Is there a gap in a qutrit chain with the moves 01 ↔ 10 and 11 ↔ 20?

Each site of an infinite chain has the states |0⟩, |1⟩, |2⟩, and H = Σhᵢ, where hᵢ acts on 2 consecutive sites as P₁ + P₂ + P₃, with orthogonal projectors on
P₁: |01⟩ − 3|10⟩
P₂: |11⟩ − |20⟩
P₃: the span of |02⟩, |22⟩
Bound Δ, the infimum of the positive spectrum over all finite defects and domain walls between zero-energy states.

All bounds are rounded outwards (lower ones down, upper ones up). The percentage width comes from the printed bounds, as does the percentage after “at least”, which is rounded down.

The moves conserve the count N(1) + 2N(2). Up to period 3, the repeating patterns on which no term acts are 0 and 12.

Upper bounds. H maps a finite defect in such patterns only to other shapes and positions of it, and any positive level among these is at least Δ (z is the Bloch phase per step, tried at ±1). A search of hundreds of defects for low levels gave these examples:
- …000 1 000… only hops, in steps of 1. On it 10H = 10 − 3z − 3z⁻¹. At z = 1 this is 2/5.
- …2121 1212… and …1212 20 2121… form a closed class, which stays in place. On it 2H = [[1,−1], [−1,5]]. Here the lowest level is (3 − √5)/2 ≤ 0.3820.
- …1212 0 1212… belongs to a closed class of 9 shapes, which stays in place. Here the lowest level is at most 0.2725.
- …000 1212… reaches more than 1000 shapes. Keeping 3, 10, 40, 200, 1000 of them, always adding the narrowest neighbour (widths up to 3, 10, 40, 200, 1000), and minimizing ⟨H²⟩/⟨H⟩, which ignores zero modes, gives Δ ≤ 0.05363, 0.0526316, 0.0526316, 0.0526316, 0.0526316.

On 3 sites, h₁+h₂ splits the strings on which it acts into connected classes:
001 010 100: [[1,−3,0], [−3,10,−3], [0,−3,9]]/10, eigenvalues 0, 7/10, 13/10
002 (and 3 more with this spectrum): 1
011 020 101 110 200: [[6,−5,−3,0,0], [−5,15,0,0,0], [−3,0,10,−3,0], [0,0,−3,14,−5], [0,0,0,−5,5]]/10, characteristic polynomial (x − 1)(400x⁴ − 1600x³ + 1964x² − 728x + 81), eigenvalues 0.218, 0.309, 1, 1.69, …
012 102: [[1,−3], [−3,19]]/10, characteristic polynomial 10x² − 20x + 1, eigenvalues (10 − 3√10)/10, (10 + 3√10)/10
022 (and 1 more with this spectrum): 2
111 120 201 210: [[10,−5,−5,0], [−5,5,0,0], [−5,0,6,−3], [0,0,−3,9]]/10, characteristic polynomial x(x − 1)(10x² − 20x + 7), eigenvalues 0, (10 − √30)/10, 1, (10 + √30)/10
112 202 (and 1 more with this spectrum): [[1,−1], [−1,3]]/2, characteristic polynomial 2x² − 4x + 1, eigenvalues (2 − √2)/2, (2 + √2)/2

Lower bounds. Let εₘ be the least nonzero level of m consecutive terms with open ends. Terms more than 1 apart commute, so their products are ≥ 0, and ‖h‖ ≤ 1. Squaring the block and adding its translates, as Knabe did, then gives Δ ≥ (mεₘ − 1)/(m − 1), which no length below makes positive. More flexibly, a semidefinite program makes Σᵢⱼhᵢhⱼ/(m − |i − j|) − γΣhᵢ/m + Y⊗1 − 1⊗Y ≥ 0 on the block, where Y acts on the excited states of m − 1 terms, within each class of strings that they connect. Over all translates Y cancels and only distant products are missing, so H² ≥ γH and Δ ≥ γ.
m | largest matrix | εₘ ≥ | in the class of | unknowns in Y | γ | seconds
2 | 5 | 0.0513 | 012 | 4 | fails (≈ −0.66) | 0.03
3 | 12 | 0.0513 | 0121 | 39 | fails (≈ −0.10) | 0.07
4 | 30 | 0.0513 | 01212 | 251 | 0.052596 | 0.4
5 | 76 | 0.0513 | 012121 | 1551 | 0.0526306 | 2
6 | 196 | 0.0513 | 0121212 | – | not run | 0.3

What mattered at m = 5. Each version of that inequality is limited by a worst block state (uncertified), whose products at distance 0, 1, … add up to about the best γ, in units of its energy. With Y = 0 it has 50, 50, ≈0, ≈0, ≈0% of its energy on successive terms, whereas Y forces equal shares.
version | % of its energy in the leading parts of h | products by distance | γ
Y = 0 | P₁: 50, P₃: 50 | 1.000, −1.186, ≈0, ≈0, ≈0 | none
no products beyond distance 1 | P₂: 52, P₃: 42, P₁: 6 | 1.000, −1.157 | none
full | P₁: 53, P₃: 47 | 1.0000, −0.9736, 0.0256, 0.0006, ≈0 | 0.0526306

So 0.0526306 ≤ Δ ≤ 0.0526316, a width of 0.0019% of the upper bound. The level ε₆ ≤ 0.0514, with 50, 50, ≈0, ≈0, ≈0, ≈0% of its energy on successive terms, lies at least 2.3% below Δ: the ends put it inside the bulk gap.